Tangent bounds for a 2D quantum dot with 8 electrons (6 up, 2 down) at coupling 4

In the 2D continuum and in oscillator units, 8 electrons (6 up, 2 down) have H = Σ (pᵢ² + rᵢ²)/2 + Σ 4/rᵢⱼ, with 28 pairs. Bound the lowest energy E.

Final and intermediate bounds are rounded outwards (lower ones down, upper ones up), with their coefficients rounded in the safe direction. Gaps come from the printed bounds.

1. No repulsion. The shells hold 1, 2, 3 up and 1, 1 down, with nine quanta in all, so E ≥ 9 + 8 = 17.

2. One tangent. 1/r is convex in r², so 1/r ≥ 3/(2d) − r²/(2d³) for any d > 0, which leaves a solvable oscillator. The sum of rᵢⱼ² is the particle number times the sum of squared distances from the centre of mass, so only the relative modes soften, to a frequency Ω. Here Ω² = 1 − 32/d³ and the constant is 168/d. Filling shells, the relative modes give at least 16Ω. At and near the optimized d:
d = 3.37: Ω = √(1 − 32/3.37³) ≥ 0.4048 and E ≥ 1 + 16·0.4048 + 168/3.37 ≥ 57.32
d = 4.2: Ω = √(1 − 32/4.2³) ≥ 0.7537 and E ≥ 1 + 16·0.7537 + 168/4.2 ≥ 53.05

3. A tangent for each kind of pair. Take d = 3.25 for the twelve ↑↓ pairs, 3.5 for the 15 ↑↑ pairs and 3.5 for the one ↓↓ pair.
The ↑ and ↓ clouds oscillate against each other at √(1 − 32/3.25³) ≥ 0.2604.
Within ↑ there are at least 13 quanta with zero-point motion, at √(1 − 24/3.5³ − 8/3.25³) ≥ 0.4551.
Within ↓ there are at least 2 quanta with zero-point motion, at √(1 − 8/3.5³ − 24/3.25³) ≥ 0.3380.
E ≥ 1 + 0.2604 + 13·0.4551 + 2·0.3380 + 72/3.25 + 90/3.5 + 6/3.5 ≥ 57.43.

4. A determinant. Fill the unit oscillator's orbitals, labelled by right and left circular quanta: (0,0) (1,0) (0,1) (2,0) (1,1) (0,2) for spin up; (0,0) (1,0) for spin down. The pair distribution follows from the form factors ⟨a|e^(ik·r)|b⟩, quoted without e^(−x/2), where x = k²/2. Each mode contributes the Laguerre polynomial Lₙ(y) on the diagonal, and the squared modulus (m!/n!)y^(n−m)[Lₘ^(n−m)(y)]² between m < n quanta, with y = x/2.
The diagonal form factors sum to 8 − 9x/2 + x²/2, whose square is 64 − 72x + 113x²/4 − 9x³/2 + x⁴/4.
Exchange removes the sum of all squared moduli, 6 + 4x² − x³ + x⁴/4 (spin up) and 2 + x²/4 (spin down).
Halving the rest, Σ⟨e^(ik·rᵢⱼ)⟩ = (28 − 36x + 12x² − 7x³/4)e^(−x). By Fourier transformation, xʲe^(−x) adds to ⟨rˢ⟩ the Gaussian's value times (−s/2)(1 − s/2)…(j − 1 − s/2).
In Σ⟨1/rᵢⱼ⟩ the powers of x count as 1, 1/2, 3/4, 15/8 times √(π/2), which gives (28 − 18 + 9 − 105/32)·√(π/2) ≤ 19.701.
No particle can lose a quantum, so the centre of mass is in its ground state, and the relative motion has the oscillator energy 9 + 7 = 16, half of it kinetic.

5. The upper bound. Stretching only the relative coordinates by t gives ⟨H⟩ ≤ 1 + 8/t² + 8t² + 78.804/t. At t = 1.76, E ≤ 73.14.

Result: 57.43 ≤ E ≤ 73.14. Relative to the trial energy's rise above step 1, 56.14, the gaps are 28.2% (one tangent) and 28.0% (tangents by spin). The trial state's pairs have an rms distance of 1.76·√(8·16/28) ≈ 3.76 and a mean 1/r of 0.400, where step 2's tangent at d = 3.37 credits them with 0.260.

The single tangent and the same determinant at other couplings, with gaps relative to the upper bound's rise above 17:
Coupling 0.8: 26.739 ≤ 1 + 16·√(1 − 6.4/2.46³) + 33.6/2.46 ≤ E ≤ 1 + 8(1.22² + 1/1.22²) + 15.7608/1.22 ≤ 31.201, a gap of 31.4%
Coupling 2.4: 43.199 ≤ 1 + 16·√(1 − 19.2/3³) + 100.8/3 ≤ E ≤ 1 + 8(1.53² + 1/1.53²) + 47.2824/1.53 ≤ 54.049, a gap of 29.3%
Coupling 6: 73.00 ≤ 1 + 16·√(1 − 48/3.77³) + 252/3.77 ≤ E ≤ 1 + 8(2² + 1/2²) + 118.206/2 ≤ 94.11, a gap of 27.4%
Coupling 10: 100.40 ≤ 1 + 16·√(1 − 80/4.4³) + 420/4.4 ≤ E ≤ 1 + 8(2.3² + 1/2.3²) + 197.01/2.3 ≤ 130.49, a gap of 26.5%
Coupling 20: 156.95 ≤ 1 + 16·√(1 − 160/5.47³) + 840/5.47 ≤ E ≤ 1 + 8(2.9² + 1/2.9²) + 394.02/2.9 ≤ 205.11, a gap of 25.6%

Second case. 8 electrons (6 up, 2 down) have H = Σ (pᵢ² + rᵢ²)/2 + Σ 1/(2rᵢⱼ), with 28 pairs.

1. No repulsion. As in the last case.

2. One tangent. Here Ω² = 1 − 4/d³ and the constant is 21/d. Filling shells, the relative modes give at least 16Ω. At and near the optimized d:
d = 2.1: Ω = √(1 − 4/2.1³) ≥ 0.7537 and E ≥ 1 + 16·0.7537 + 21/2.1 ≥ 23.059
d = 2.35: Ω = √(1 − 4/2.35³) ≥ 0.8317 and E ≥ 1 + 16·0.8317 + 21/2.35 ≥ 23.243
d = 2.9: Ω = √(1 − 4/2.9³) ≥ 0.9143 and E ≥ 1 + 16·0.9143 + 21/2.9 ≥ 22.870

3. A tangent for each kind of pair. Take d = 2.17 for the twelve ↑↓ pairs, 2.5 for the 15 ↑↑ pairs and 2.3 for the one ↓↓ pair.
The ↑ and ↓ clouds oscillate against each other at √(1 − 4/2.17³) ≥ 0.7800.
Within ↑ there are at least 13 quanta with zero-point motion, at √(1 − 3/2.5³ − 1/2.17³) ≥ 0.8426.
Within ↓ there are at least 2 quanta with zero-point motion, at √(1 − 1/2.3³ − 3/2.17³) ≥ 0.7900.
E ≥ 1 + 0.7800 + 13·0.8426 + 2·0.7900 + 9/2.17 + 11.25/2.5 + 0.75/2.3 ≥ 23.287.

4. A determinant. As in the last case.

5. The upper bound. Stretching only the relative coordinates by t gives ⟨H⟩ ≤ 1 + 8/t² + 8t² + 9.8505/t. At t = 1.14, E ≤ 26.194.

Result: 23.287 ≤ E ≤ 26.194. Relative to the trial energy's rise above step 1, 9.194, the gaps are 32.1% (one tangent) and 31.6% (tangents by spin). The trial state's pairs have an rms distance of 1.14·√(8·16/28) ≈ 2.44 and a mean 1/r of 0.617, where step 2's tangent at d = 2.35 credits them with 0.409.

The single tangent and the same determinant at other couplings, with gaps relative to the upper bound's rise above 17:
Coupling 0.1: 18.2963 ≤ 1 + 16·√(1 − 0.8/2.2³) + 4.2/2.2 ≤ E ≤ 1 + 8(1.03² + 1/1.03²) + 1.9701/1.03 ≤ 18.9407, a gap of 33.2%
Coupling 0.3: 20.815 ≤ 1 + 16·√(1 − 2.4/2.27³) + 12.6/2.27 ≤ E ≤ 1 + 8(1.09² + 1/1.09²) + 5.9103/1.09 ≤ 22.661, a gap of 32.6%
Coupling 0.75: 26.168 ≤ 1 + 16·√(1 − 6/2.44³) + 31.5/2.44 ≤ E ≤ 1 + 8(1.2² + 1/1.2²) + 14.77575/1.2 ≤ 30.389, a gap of 31.5%
Coupling 1.25: 31.696 ≤ 1 + 16·√(1 − 10/2.6³) + 52.5/2.6 ≤ E ≤ 1 + 8(1.32² + 1/1.32²) + 24.62625/1.32 ≤ 38.187, a gap of 30.6%
Coupling 2.5: 44.146 ≤ 1 + 16·√(1 − 20/3³) + 105/3 ≤ E ≤ 1 + 8(1.55² + 1/1.55²) + 49.2525/1.55 ≤ 55.326, a gap of 29.2%